Cutting a C₁₂H₁₀ non-Kekulé diradical with two squares into fragments: lower bounds in the Hubbard model

The molecule is C₁₂H₁₀, with the SMILES [CH2]C1=CC(=C)C1=C1C(=C)C=C1[CH2]. Its 12 carbons, numbered in that order, have one π orbital each, and the 13 bonds are 1–2–3–4–5, 6–7–8–9, 10–11–12, 2–6, 4–6, 7–11 and 8–10. The Hamiltonian is H = −t Σ hᵢⱼ + U Σ nᵢ↑nᵢ↓, where hᵢⱼ = Σσ (c†ᵢσ cⱼσ + h.c.) hops along a bond. Here t = 1 and U = 6, so energies are in units of t.

We bound E₀, the lowest energy of this finite lattice model with 12 π electrons, using interacting pieces of at most six atoms.

Bounds are rounded outwards (lower ones down, upper ones up). Gaps and percentages come from the printed numbers.

From above, the best determinant found, which breaks spin symmetry with |n↑ − n↓| up to 0.95, gives −4.089 and a Lanczos vector of spin 0 over 853,776 determinants gives E₀ ≤ −5.018, with a hopping energy of −9.04. For a lower bound, put xᵢ = nᵢ − 1 and qᵢ = xᵢ²/2. Since Σxᵢ = 0, the on-site terms equal 6Σqᵢ. If H is cut into pieces, E₀ is at least the sum of their lowest eigenvalues, each taken over all electron numbers N and spins S (Anderson's bound).

Start with the connected triples. Each term is shared equally among those of the 20 pieces that contain it. Like pieces share a row.

piece | how many | N, S | energy ≥
−0.5h₁₂ − (1/3)h₂₃ + 3q₁ + q₂ + 1.2q₃ | 4 | 3, 1/2 | −0.53944
−(1/2)h₁₂ − (1/4)h₂₆ + 3q₁ + q₂ + (2/3)q₆ | 4 | 3, 1/2 | −0.49352
−(1/3)(h₂₃ + h₃₄) + q₂ + q₄ + 1.2q₃ | 2 | 3, 1/2 | −0.46991
−(1/3)h₂₃ − 0.25h₂₆ + q₂ + 1.2q₃ + (2/3)q₆ | 4 | 3, 1/2 | −0.41265
−(1/4)(h₂₆ + h₄₆) + q₂ + q₄ + (2/3)q₆ | 2 | 3, 1/2 | −0.34537
−(1/4)(h₂₆ + h₆₇) + q₂ + (2/3)(q₆ + q₇) | 4 | 3, 1/2 | −0.37164

So E₀ ≥ −4×0.53944 − 4×0.49352 − 2×0.46991 − 4×0.41265 − 2×0.34537 − 4×0.37164 = −8.89956. The pieces' ground states disagree: ⟨h₂₆⟩ is 0.78 in {1, 2, 6} but 1.12 in {2, 4, 6} (the symmetry-averaged trial state has 0.52), and ⟨q₆⟩ is 0.043 in {1, 2, 6} but 0.132 in {4, 6, 7} (the trial state has 0.070). Moving a little of a term to the piece where it contributes the higher energy raises the sum.

The next table tunes the shares, then adds a free-electron piece that spans the whole graph (its minimum is −Σ|one-electron levels|), and then lets overlapping pieces trade terms Sᵢ·Sⱼ, xᵢxⱼ and longer hops that cancel in the sum. A piece that lies inside a larger one is dropped. A linking piece is a bond that those rings miss, with its neighbours if that makes at most six.

pieces | how many | atoms in each | equal | tuned | free piece | trades | gap/hopping energy | seconds
bonds | 13 | 2 | −13.929 | −13.623 | −10.606 | −10.606 | 62% | 0.7
stars (an atom and its neighbours) | 8 | 3–4 | −7.576 | −6.105 | −6.105 | −6.012 | 11% | 1.5
connected triples | 20 | 3 | −8.900 | −7.954 | −7.856 | −7.747 | 30% | 2.3
squares with linking pieces | 7 | 4–6 | −7.439 | −5.866 | −5.866 | −5.718 | 7.7% | 7.7
connected sets of four | 28 | 4 | −8.380 | −5.957 | −5.957 | −5.793 | 8.6% | 7.8
bonds with all their neighbours | 5 | 6 | −6.907 | −5.365 | −5.365 | −5.266 | 2.7% | 19

For the bonds with all their neighbours, the three steps remove 82%, 0% and 5% of the equal shares' gap.

Here is a whole certificate on the bonds with all their neighbours, with the shares from the column “trades” rounded. Two pieces are left with no terms. Copies are images under the symmetries of H. A piece's slack is its mean in the symmetry-averaged trial state less its bound.

piece | copies | N, S | energy ≥ | slack
−h₁₂ − 0.65h₂₃ − 0.75h₂₆ − 0.35h₃₄ − 0.25(h₄₆ + h₆₇) + 6q₁ + 5.8q₂ + 3q₃ + 0.2q₄ + 3.05q₆ − 0.05q₇ + 0.55x₂x₃ − 0.05x₂x₆ + 0.15x₂x₇ − 0.55x₃x₄ + 0.05x₄x₆ − 0.15x₄x₇ + 0.2S₂·S₃ + 0.05S₂·S₆ − 0.1S₂·S₇ − 0.2S₃·S₄ − 0.05S₄·S₆ + 0.1S₄·S₇ | 4 | 6, 0 | −1.318 | 0.063

So E₀ ≥ −4×1.318 = −5.272. The best entry in the table of all the cuts gives −5.266 ≤ E₀ ≤ −5.018.